Weighted clusters for the spin-1/2 Heisenberg model on the pendant-spin dice lattice, J = (1, 0.3, 0.3)

Spins 1/2 sit on the infinite dice lattice with one extra site hanging from every site. Its 2D cell has six sites (A, B1, B2, C1, C2, D), and B1(1,0) is B1 shifted by (1,0) cells. Each cell's nine bonds form three symmetry classes:
class 1, J₁ = 1: A–B1, A–B1(1,0), A–B1(0,1), A–B2, A–B2(−1,0), A–B2(0,−1) (making a connected net)
class 2, J₂ = 0.3: B1–C2, B2–C1 (to the pendant sites, making dimers)
class 3, J₃ = 0.3: A–D (to the pendant sites, making dimers)
H = Σ J Sᵢ·Sⱼ counts each bond once, with ħ = 1. Bound the ground-state energy per site, e.

Bounds are rounded outwards (lower ones down, upper ones up). Unless stated otherwise, gaps and percentages come from the printed numbers.

Let c₁, c₂, c₃ be the means of ⟨S·S⟩ over each class. Then e = c₁ + 0.1 c₂ + 0.05 c₃. Adding angular momenta shows 3c₁ + c₂ ≥ −3/2 on a four-arm star (B1, A, C2, A(−1,0), A(0,−1)), 6c₁ ≥ −2 on a six-arm star (A, B1, B2, B1(1,0), B1(0,1), B2(−1,0), B2(0,−1)) and 6c₁ + c₃ ≥ −9/4 on a seven-arm star (A, B1, B2, D, B1(1,0), B1(0,1), B2(−1,0), B2(0,−1)). Multiplying by 0.1, 1/15 and 0.05 and summing gives e ≥ −0.3959.

Any state bounds e from above. These repeat a unit along the given cell vectors, perhaps with commuting or disjoint gates on top, so that interval arithmetic can evaluate them on the infinite lattice.
optimized unit | repeated by | e ≤
six unentangled spins | (1,0) (0,1) | −0.2875 + 10⁻⁶
six spins with 9 commuting gates exp(−iθSᶻSᶻ), one a bond, in local axes | (1,0) (0,1) | −0.3505
one 16-site and two 1-site clusters | (1,1) (1,−2) | −0.3311
one 16-site and two 1-site clusters joined by three 4-site gates | (1,0) (1,−3) | −0.3503

For Anderson's cluster bound, spread one cell's total couplings, 6 for c₁, 0.6 for c₂ and 0.3 for c₃, over the matching terms in a cluster, to make an operator W. Averaged over its symmetry copies, ⟨W⟩ = 6e in the ground state, so e ≥ λ/6 for its lowest eigenvalue λ. The weights can be tuned, and other terms added with weights that cancel over equivalent places, since neither changes that average. These are six of 37 clusters tried with tuned weights, each the best trade-off of bound and simplicity in its size range, except V, picked as a weaker contrast:
I, a class-1 bond with four of its nine neighbours: A, B1, C2, D, A(−1,0), A(0,−1)
II, a class-1 bond with six of its nine neighbours: A, B1, C2, D, B2(−1,0), B2(0,−1), B1(1,0), B1(0,1)
III, A with its seven neighbours and three further sites: A, B1, B2(−1,0), B2(0,−1), B2, B1(1,0), B1(0,1), D, C2, A(−1,0), A(0,−1)
IV, a class-1 bond with its nine neighbours and two further sites: A, B1, C2, D, B2, B2(−1,0), B2(0,−1), A(−1,0), A(0,−1), B1(1,0), B1(0,1), C1(−1,0), C1(0,−1)
V, B1 with three of its four neighbours and nine further sites: B1, A, A(−1,0), A(0,−1), B2(−1,0), B2(0,−1), B2(−1,−1), D, D(−1,0), D(0,−1), C1(−1,0), C1(0,−1), C1(−1,−1)
VI, a class-1 bond with its nine neighbours and three further sites: A, B1, C2, D, B2, B2(−1,0), B2(0,−1), A(−1,0), A(0,−1), B2(−1,−1), B1(1,0), B1(0,1), C1(−1,0), C1(0,−1)

The table has certified lower bounds on e, with the number of free weights in brackets. The gap is from a row's best bound to the best trial state's energy, relative to that energy's magnitude, 0.3505.
cluster | sites | bonds by class | equal weights | tuned weights | added pair terms | added four-site terms | gap | seconds
I | 6 | 3+1+1 | −0.4543 | −0.4539 (1) | −0.4521 (3) | −0.4521 (8) | 29% | 0.1
II | 8 | 5+1+1 | −0.4103 | −0.4075 (2) | −0.3992 (7) | −0.3992 (38) | 14% | 0.3
III | 11 | 10+1+1 | −0.4237 | −0.3860 (5) | −0.3787 (18) | not run | 8.0% | 0.6
IV | 13 | 10+3+1 | −0.4128 | −0.3823 (6) | −0.3783 (27) | not run | 7.9% | 4
V | 13 | 9+3+3 | −0.4367 | −0.4363 (1) | −0.4343 (2) | −0.4341 (10) | 24% | 2
VI | 14 | 12+3+1 | −0.4071 | −0.3813 (7) | −0.3750 (33) | not run | 7.0% | 7
On VI, tuned weights close 46% of the gap from −0.4071 and added pair terms 11%. The 11 sites of III beat the 13 of V by 0.0554.

Number the sites of VI from 1 to 14. Each row's terms share its weight evenly.
for | terms | equal weight | mean in a ground state of that W | tuned weight
c₁ | 1–2 | 0.5 | −0.269 | 1.05
c₁ | 1–5 | 0.5 | −0.344 | 0.82
c₁ | 1–6, 1–7 | 1 | −0.283 | 1.88
c₁ | 1–11, 1–12 | 1 | −0.344 | 1.65
c₁ | 2–8, 2–9 | 1 | −0.372 | 0.35
c₁ | 6–8, 7–9 | 1 | −0.376 | 0.18
c₁ | 8–10, 9–10 | 1 | −0.434 | 0.07
c₂ | 2–3 | 0.2 | −0.348 | 0.28
c₂ | 6–13, 7–14 | 0.4 | −0.447 | 0.32
c₃ | 1–4 | 0.3 | −0.265 | 0.3
Equal weights let c₁ be −0.434 on 8–10 but −0.269 on the equivalent 1–2. Tuning gives these two terms the weights 0.035 and 1.1, and both means become −0.326 in a mixture of the tuned W's lowest states. For total Sᶻ = 0, 1, 2, 3, 4, W's lowest levels are −2.2872, −2.2872, −2.2378, −2.1580, −2.0386, and no other sector goes below the least of them. With these rounded weights, interval Cholesky factorization proves W ≥ −2.2873, so e ≥ −0.3813.

That optimum still tells apart operators that the lattice makes equivalent. Added terms equalize the sets (a), (b) and (c) in turn, each the best of up to four tried, using eight of the 26 further free weights.
set | added terms | mean just before its turn | weight
(a) | S·S on 2–6, 2–7 | 0.221 | −0.46
(a) | S·S on 2–10 | 0.202 | −0.501
(a) | S·S on 5–11, 5–12 | 0.250 | 0.499
(a) | S·S on 6–12, 7–11 | 0.240 | 0.462
(b) | S·S on 1–10 | −0.194 | 0.21
(b) | S·S on 6–9, 7–8 | −0.277 | −0.161
(b) | S·S on 8–12, 9–11 | −0.283 | −0.049
(c) | S·S on 2–13, 2–14 | −0.252 | 0.178
(c) | S·S on 3–6, 3–7 | −0.292 | −0.115
(c) | S·S on 3–10 | −0.285 | −0.092
(c) | S·S on 11–14, 12–13 | −0.278 | 0.029
The ten earlier weights are now 1.161, 0.864, 1.749, 1.75, 0.546, −0.011, −0.059, 0.464, 0.136, 0.3. With this rounding, W ≥ −2.2564, so e ≥ −0.3761, a gain of 0.0052. With unrounded weights, the three steps bring 52%, 35% and 13% of the gain. The table's −0.3750 comes from a separate certificate, with all 33 free weights tuned to seven decimals.

The best lower bound is the table's entry for VI with added pair terms, whose certificate isn't printed. So −0.3750 ≤ e ≤ −0.3505, which is 0.0630 to 0.0875 below the unentangled state's −0.2875. Quantum Monte Carlo on 864 sites at temperature 1/40 gives an uncertified −0.3578 ± 0.0001, 70% of the way from the lower bound to the upper.
uncertified mean | optimum of cluster VI | best trial state | difference × coefficient in e
c₁ | −0.3237 | −0.3058 | 0.0179
c₂ | −0.3956 | −0.3190 | 0.0077
c₃ | −0.2333 | −0.2569 | −0.0012
The last column adds up to 0.0244, which differs from cluster VI's gap of 0.0245 owing to rounding.

Retuning cluster IV, without added terms, at other values of J₂ gives these bounds, beside its uncertified means:
J₂ | e ≥ | c₁ | c₂ | c₃
−0.3 | −0.3667 | −0.33 | 0.24 | −0.22
−0.1 | −0.3509 | −0.33 | 0.23 | −0.22
0.1 | −0.3548 | −0.33 | −0.37 | −0.22
0.5 | −0.4133 | −0.32 | −0.48 | −0.23
0.7 | −0.4458 | −0.32 | −0.50 | −0.24
1.1 | −0.5133 | −0.31 | −0.52 | −0.28
Used as a trial state at another J₂, the original ground state has energy e + ((1/3)c₂)(J₂ − 0.3), which can't be below that row's bound. Since e ≤ −0.3505, J₂ = 1.1 gives c₂ ≥ (−0.5133 + 0.3505)/(4/15) ≥ −0.611 and J₂ = −0.1 gives c₂ ≤ (−0.3509 + 0.3505)/(−2/15) ≤ 0.003.